Barta bounds for the 4fφ level of SiH¹⁴⁺ at R = 0.5

An electron in ℝ³ has H = −½Δ − 14/r_A − 1/r_B in atomic units, with A and B fixed 0.5 apart. With ξ = (r_A+r_B)/0.5 and η = (r_B−r_A)/0.5, 4fφ is ρ³e^(3iφ)f(ξ)g(η), in cylindrical ρ and φ, where f has no node and g has no node. We enclose its energy E without any integral.

Bounds are rounded outwards (lower ones down, upper ones up). Gaps come from the printed bounds.

The atomic ψ = ρ³e^(3iφ)exp(−(7/2)r_A) has Hψ/ψ = −49/8 − 1/r_B, which has no floor. With both cusps, ρ³e^(3iφ)exp(−(7/2)r_A − (1/4)r_B) has Hψ/ψ = −197/32 − (7/8)cos θ, where AB subtends θ at the electron, so −225/32 ≤ E ≤ −169/32.

For E = −8p², 2r_Ar_B(H−E) acts on fg as the sum of
X = −(ξ²−1)∂² − 8ξ∂ + p²(ξ²−1) − 7.5ξ and Y = −(1−η²)∂² + 8η∂ + p²(1−η²) − 6.5η.
X's lowest eigenvalue α and Y's lowest β grow with p and cancel at 4fφ, so α + β ≥ 0 at some p proves E ≥ −8p². By Barta's inequality they lie within the ranges of Xf/f and Yg/g for positive trial functions.

From below, take p = 0.94, t = (ξ−1)/(ξ+1) in [0,1), and f = (ξ+1)^(−0.01) e^(−0.94ξ). Then Xf/f has the term (1.88×3.99 − 7.5)ξ ≥ 0.0012, and the rest is 0.0588 + 0.0299t, which runs from 0.0588 at t = 0 to 0.0887 at 1. Adding the ξ term's 0.0012, α ≥ 0.060.
Put g = exp(∫v dη) with v = 0.81. Then Yg/g = 0.8836 − 6.5η − 0.8836η² − (1−η²)(0.6561) + 8η(0.81)
= 0.2275 − 0.02η − 0.2275η²,
whose turning and end values are 0.0200 at η = −1, 0.2279 at −0.04 and −0.0200 at 1. So β ≥ −0.020, α + β ≥ 0.04, and E ≥ −8(0.94)² ≥ −7.07. Here and below, coefficients are shown rounded, but each step and value uses the exact ones.

From above, take p = 0.928, and f = (ξ+1)^(0.04) e^(−0.928ξ). Then Xf/f has the term (1.856×4.04 − 7.5)ξ ≤ −0.00176, and the rest is −0.2342 − 0.1216t, which runs from −0.2342 at t = 0 to −0.3558 at 1. Adding the ξ term's −0.00176, α ≤ −0.236.
Put g = exp(∫v dη) with v = 0.8. Then Yg/g = 0.8612 − 6.5η − 0.8612η² − (1−η²)(0.64) + 8η(0.8)
= 0.2212 − 0.1η − 0.2212η²,
whose turning and end values are 0.1000 at η = −1, 0.2325 at −0.23 and −0.1000 at 1. So β ≤ 0.233, α + β ≤ −0.003, and E ≤ −8(0.928)² ≤ −6.889.

At p = 0.94, β's floor −0.020 becomes −6.50 without the coefficient 0.81.

Tuning p and the polynomials in the two exponents, of the listed degrees in t and η, gives these bounds on E. It starts from a fit to the finite-difference results below. The slack is how far the floors lie under α and β at the true p.
degrees | lower | upper | gap/(−E) | slack under α, β | time
0, 0 | −12.6 | −4.1 | 122% | 0.03, 7 | 2 ms
0, 1 | −7.04 | −6.91 | 1.9% | 0.03, 0.2 | 20 ms
1, 2 | −6.9506 | −6.9456 | 0.072% | 0.0002, 0.004 | 50 ms
1, 3 | −6.9490 | −6.9466 | 0.035% | 0.0002, 0.0004 | 50 ms
2, 4 | −6.948674 | −6.948654 | 0.00029% | 1×10⁻⁵, 9×10⁻⁶ | 60 ms

Finite differences, uncertified, give E ≈ −6.94866 and α = −β ≈ −0.1805.